The second electron miniband of a GaAs/AlGaAs superlattice with seven layers in 15.9 nm

At zero in-plane momentum, an electron's envelope u(z) has H = −(d/dz) p (d/dz) + V, with p = (38.1/m) meV nm² for a relative mass m. These model layers repeat without end:

layer | material | d (nm) | V (meV) | m
1 | Al0.3Ga0.7As | 1.2 | 250 | 0.092
2 | GaAs | 2.5 | 0 | 0.067
3 | Al0.3Ga0.7As | 1.5 | 250 | 0.092
4 | GaAs | 4 | 0 | 0.067
5 | Al0.3Ga0.7As | 2.5 | 250 | 0.092
6 | GaAs | 3 | 0 | 0.067
7 | Al0.1Ga0.9As | 1.2 | 85 | 0.075

Enclose miniband 2 for all Bloch vectors, in meV.

All bounds are rounded outwards (lower ones down, upper ones up). Widths, gaps and percentages come from the printed bounds.

A free (Neumann) cut lets u jump, so it can only lower the levels. A hard (Dirichlet) one forces u = 0, and can only raise them. Neither leaves any dependence on the Bloch vector. Cutting all seven interfaces leaves boxes with levels V + p(jπ/d)², from j = 0 if free and j = 1 if hard. Here p ≈ 414.13, 568.7, 414.13, 568.7, 414.13, 568.7, 508 and pπ²/d² ≈ 2838, 898, 1817, 351, 654, 624, 3482. Rounded outwards, the free levels start 0, 0, 0 and the hard ones 351, 624, 898.

Cutting through the middles of layers 1, 3 and 5 leaves three wells.

between layers | lowest free levels ≥ | lowest hard levels ≤
1 and 3 | 79.8 | 326.4
3 and 5 | 65.5, 298.2 | 145.6, 597.4
5 and 1 | 77.0, 303.8 | 152.0, 610.5

Sorted, these put miniband 2 in [77.0, 152.0] and miniband 3 above 79.8, which doesn't separate them.

Each level is certified by a count. A layer's solution with end values u and w gives ⟨H − E⟩ = a(u² + w²) − 2buw, where q = √(|E − V|/p), a = pq cot qd and b = pq/sin qd (hyperbolic if E < V). Adding these forms gives an exact Schur complement, a cyclic matrix in which neighbouring interfaces couple by −b (the last by +b if u is antiperiodic). So the levels below E number Σ ⌊qd/π⌋, over layers with E > V, plus that matrix's negative pivots (Wittrick–Williams).

By Floquet theory the bottom of miniband 2 is the second antiperiodic level. At E = 93.4, with p and q unrounded in the later columns:

layer | E − V | q | qd | a | b
1 | −156.6 | 0.6149 | 0.738 | 405.59 | 315.67
2 | 93.4 | 0.4053 | 1.013 | 143.72 | 271.60
3 | −156.6 | 0.6149 | 0.922 | 350.28 | 240.50
4 | 93.4 | 0.4053 | 1.621 | −11.60 | 230.75
5 | −156.6 | 0.6149 | 1.537 | 279.34 | 114.79
6 | 93.4 | 0.4053 | 1.216 | 85.43 | 245.79
7 | 8.4 | 0.1286 | 0.154 | 419.97 | 425.02

From the interface before layer 1, the diagonal is 825.56, 549.31, 494.00, 338.68, 267.74, 364.77, 505.40 and the corner entry 425.02. These rounded entries have pivots 826, 429, 322, 159, −67.2, 561, 0.57, of the same signs as the exact ones, so the count is 0 + 1 = 1 and the bottom is above 93.4.

The top of miniband 2 is the second periodic level. At E = 120:

layer | E − V | q | qd | a | b
1 | −130 | 0.5603 | 0.672 | 395.61 | 320.42
2 | 120 | 0.4594 | 1.148 | 117.40 | 286.39
3 | −130 | 0.5603 | 0.840 | 338.22 | 246.08
4 | 120 | 0.4594 | 1.837 | −71.37 | 270.80
5 | −130 | 0.5603 | 1.401 | 262.03 | 121.75
6 | 120 | 0.4594 | 1.378 | 50.96 | 266.15
7 | 35 | 0.2625 | 0.315 | 409.24 | 430.42

From the interface before layer 1, the diagonal is 804.85, 513.01, 455.62, 266.85, 190.66, 312.99, 460.20 and the corner entry −430.42. These rounded entries have pivots 805, 385, 243, 17.5, −4005, 317, −0.77, of the same signs as the exact ones, so the count is 0 + 2 = 2 and the top is below 120.

Bisecting on the same count gives the levels for each choice of cut:

cut at | bottom ≥ | top ≤ | excess over the last row's width | time
every interface | 0 | 624 | 2262% | –
every barrier | 77.0 | 152.0 | 184% | 0.4 s
middle of layer 1 only | 91.2 | 134.4 | 64% | 0.1 s on average
middle of layer 2 only | 89.3 | 120.4 | 18% | –
middle of layer 3 only | 88.8 | 131.5 | 62% | –
middle of layer 4 only | 87.0 | 164.9 | 195% | –
middle of layer 5 only | 91.2 | 120.2 | 9.8% | –
middle of layer 6 only | 90.5 | 159.8 | 162% | –
middle of layer 7 only | 86.8 | 170.9 | 218% | –
no cut | 93.49 | 119.91 | – | 80 ms

The free cut in layer 3 loses about 4.7 at the bottom. Adding γu² just after it and subtracting γu² just before it changes nothing in the uncut crystal, but makes the bound 93.27 at γ = −290, 93.49 at γ = −580 and 93.39 at γ = −1200 meV nm. These γ are chosen from the uncut crystal's edge state, as about half, once and twice its p(du/dz)/u ≈ −581 there.

With no cut, the bottom is also at most 93.50 and the top at least 119.90, so the width lies in [26.40, 26.42]. Miniband 1 ends in [85.55, 85.56], so the gap below lies in [7.93, 7.95]. Miniband 3 starts in [172.32, 172.33], so the gap above lies in [52.41, 52.43].